A ground-state bootstrap for the XZ chain in a field

Each site n ∈ ℤ has a spin ½, with Pauli matrices Xₙ, Yₙ, Zₙ, and

H = Σₙ [−XₙXₙ₊₁ + 0.5 ZₙZₙ₊₁ − 0.25 Zₙ].

Without a trial state, bound ⟨ZₙZₙ₊₁⟩ and the energy per site, e, in every translation-invariant ground state.

Bounds are rounded outwards (lower ones down, upper ones up). Widths and percentages come from the printed bounds.

A ground state is stationary and no local operator A can lower its energy, so ⟨[H, A]⟩ = 0 and ⟨A†[H, A]⟩ ≥ 0. Here

[H, Xₙ] = 2i(−0.25Yₙ + 0.5Zₙ₋₁Yₙ + 0.5YₙZₙ₊₁),
[H, Yₙ] = 2i(0.25Xₙ − Xₙ₋₁Zₙ − 0.5Zₙ₋₁Xₙ − 0.5XₙZₙ₊₁ − ZₙXₙ₊₁),
[H, Zₙ] = 2i(Xₙ₋₁Yₙ + YₙXₙ₊₁).

A semidefinite program over locally translation-invariant density matrices on three spins gives only ⟨ZₙZₙ₊₁⟩ ≥ −1. Each line adds one equation, or the real part of one inequality, rescaled and with its strings translated to the origin. It was picked for its gain and brevity, from up to 12 violated ones tried at that step. Its value at the previous optimum and the program's new bound follow. Any last steps that gained almost nothing are left out.
- A = Z₁ − 2Z₂ + 2iX₁Y₂: ⟨Z₁ + 9X₁X₂ + 2Y₁Y₂ − 4X₁X₃⟩ ≥ 4 (was 0.00), and now ⟨ZₙZₙ₊₁⟩ ≥ −0.923.

Starting afresh from ⟨ZₙZₙ₊₁⟩ ≤ 1:
- A = 2X₁X₂ − Y₁Y₂: ⟨9Z₁ + 4X₁X₂ − 10Z₁Z₂ − 8Z₁Z₃⟩ ≥ 0 (was −18.00), and now ⟨ZₙZₙ₊₁⟩ ≤ 0.598.
- A = X₁ + 2X₂ − iZ₁Y₂: ⟨5Z₁ + 2X₁X₂ + 4Y₁Y₂ − 12Z₁Z₂ − 4Z₁Z₃⟩ ≥ 4 (was −5.74), and now ⟨ZₙZₙ₊₁⟩ ≤ 0.142.
- A = Y₁ + iZ₁X₂: ⟨Z₁ + 8X₁X₂ − 2Y₁Y₂ − 4Z₁Z₂ − 4X₁X₃⟩ ≥ 4 (was −4.37), and now ⟨ZₙZₙ₊₁⟩ ≤ 0.018.
- A = X₁Y₂: ⟨4Z₁ − X₁X₂ + Y₁Y₂ + 2X₁X₂Z₃ + 4X₁Z₂X₃ − 2Z₁Y₂Y₃⟩ = 0 (was 1.20), and now ⟨ZₙZₙ₊₁⟩ ≤ 0.008.

Starting afresh from e ≤ 1.185:
- A = 2Z₂ − X₁X₂ − 2iX₁Y₂: ⟨13Z₁ + 33X₁X₂ − Y₁Y₂ − 12Z₁Z₂ − 16X₁X₃ − 2X₁X₂Z₃ + 4X₁Z₂X₃ + 2Z₁Y₂Y₃ + 4Z₁Z₂Z₃⟩ ≥ 18 (was −58.48), and now e ≤ 0.083.
- A = 2X₁ − 2iY₁Z₂ − iZ₁Y₂: ⟨17Z₁ + 32X₁X₂ + 8Y₁Y₂ − 36Z₁Z₂ + 32X₁X₃ − 16Z₁Z₃⟩ ≥ 16 (was −39.85), and now e ≤ −0.338.
- A = X₁ − iY₂ + X₁Z₂: ⟨5Z₁ − 17X₁X₂ + 3Y₁Y₂ + 10Z₁Z₂ + 8X₁X₃ + 2X₁X₂Z₃ + 4X₁Z₂X₃ + 2Z₁Y₂Y₃ + 4Z₁Z₂Z₃⟩ ≤ −8 (was −4.37), and now e ≤ −0.364.

The state may be averaged over complex conjugation and over the Pauli strings that commute with H, which settles many equations. With the remaining ones that fit the window (for single strings A within it), and the inequalities of all A on k adjacent spins, the bounds are as follows. Widths are those of e, relative to the estimate |e| ≈ 1.0717 from the trial state below.

spins | k | equations | ⟨ZₙZₙ₊₁⟩ | e | width / |e| | time
3 | 2 | 2 | −0.900 to −0.076 | −1.129 to −0.528 | 56% | 0.07 s
4 | 3 | 10 | −0.724 to −0.211 | −1.122 to −0.724 | 37% | 0.2 s
5 | 3 | 44 | −0.616 to −0.221 | −1.084 to −0.782 | 28% | 0.5 s
6 | 3 | 184 | −0.583 to −0.233 | −1.083 to −0.818 | 25% | 6 s

A matrix-product state of bond dimension 16 has ⟨ZₙZₙ₊₁⟩ = −0.2487 and proves e ≤ −1.0717. On six spins:

conditions | ⟨ZₙZₙ₊₁⟩
equations only | −0.837 to 0.704
equations, k = 1 | −0.837 to 0.078
equations, k = 2 | −0.654 to −0.131
equations, k = 3 | −0.583 to −0.233
e ≤ −1.0717 only | −0.449 to −0.186
equations, k = 3, e ≤ −1.0717 | −0.334 to −0.239

The interval from commutators, of width 0.350, is 1.3 times wider than the one from the trial energy, of width 0.263. On six spins positivity alone gives e ≥ −1.083, and commutators add nothing to these digits. Without a trial state, the best bounds are −0.583 ≤ ⟨ZₙZₙ₊₁⟩ ≤ −0.233 and −1.083 ≤ e ≤ −0.818. They come from the first table's row for six spins. The programs' certificates are not printed.